Temple and Schur bounds for Fe₃ as a sulfide-bridged linear trimer

Site 1 is Fe³⁺ (s = 5/2); sites 2, 3 are Fe²⁺ (s = 2). H = Σ J Sᵢ·Sⱼ over 3 bonds (model values, cm⁻¹):
J = 280 on 1–3
J = 200 on 1–2
J = 40 on 2–3
Bound E(S), the lowest energy of total spin S, and find the ground state's spin.

Bounds are rounded outwards (lower ones down, upper ones up), and the squared elements w and the terms of Schur's sum are rounded up. Errors and differences come from the printed numbers.

With S(…) summing spins, H is H₀ = 40 S₂·S₃ + 200 S₁·S(2,3) plus V = 80 S₁·S₃. If S(2,3) has spin a, H₀ has Kambe's levels ε = −80 a(a+1) + 100 S(S+1) − 1115. Also 80 S₁·S₃ ≥ −80×2×(5/2 + 1) = −560.

By Weyl, a sector's nth level is at least its nth ε − 560; ρ is this bound for n = 2. Its first Kambe state has ⟨H⟩ = η ≥ E, where each bond of V adds J × projection factors × the dot product of the groups it joins. V's squared elements w to other states follow from 6j symbols, and only nonzero ones are listed. Temple gives E ≥ η − Σw/(ρ − η) if η < ρ. The Schur complement gives E ≥ L if L < ρ and Σ w/(ε − 560 − L) ≤ η − L.

S = 3/2, 4 multiplets: a = 4 at ε = −2340, 3 at −1700, 2 at −1220, 1 at −900.
  η = −2340 + 80×(1/2)×(−25/2) = −2840, and ρ = −2260.
  To a = 3 at −1700: w = 80²×135/112 < 7715
  Temple: E ≥ −2840 − 7715/580 ≥ −2853.31.
  Schur: L = −2853.01 works, as 7715/593.01 ≤ 13.01 ≤ 13.01.

S = 1/2, 2 multiplets: a = 3 at ε = −2000, 2 at −1520.
  η = −2000 + 80×(1/2)×(−10) = −2400, and ρ = −2080.
  To a = 2 at −1520: w = 80²×1 = 6400
  Temple: E ≥ −2400 − 6400/320 ≥ −2420.00.
  Schur: L = −2418.89 works, as 6400/338.89 ≤ 18.886 ≤ 18.89.

S = 5/2, 5 multiplets: a = 4 at ε = −1840, 3 at −1200, 2 at −720, 1 at −400, …
  η = −1840 + 80×(1/2)×(−10) = −2240, and ρ = −1760.
  To a = 3 at −1200: w = 80²×20/7 < 18286
  Temple: E ≥ −2240 − 18286/480 ≥ −2278.10.
  Schur: L = −2275.48 works, as 18286/515.48 ≤ 35.474 ≤ 35.48.

Diagonalization certifies −2849.7293 ≤ E(3/2) ≤ −2849.7292. Errors from that upper end, relative to η − E ≈ −2840 + 2849.7292 = 9.7292, with Schur and Ritz keeping the lowest Kambe states exactly:
  Weyl: ≥ −2900 (517%)
  Temple: ≥ −2853.31 (37%)
  1 state: ≥ −2853.01 (34%), ≤ −2840 (100%)
  2 states: ≥ −2849.791 (0.64%), ≤ −2849.52 (2.2%)
  3 states: ≥ −2849.7302 (0.010%), ≤ −2849.7264 (0.029%)
Second-order perturbation theory, −2840 − 7715/640 ≈ −2852.05, is too low by 24% of η − E.

For other spins Weyl gives E(7/2) ≥ −1700 from a = 4, E(9/2) ≥ −800 from a = 4, E(11/2) ≥ 300 from a = 4, and no less for the rest. So S = 3/2 is lowest, by between −2418.89 + 2849.7292 = 430.8392 and −2400 + 2849.7293 = 449.7293 cm⁻¹.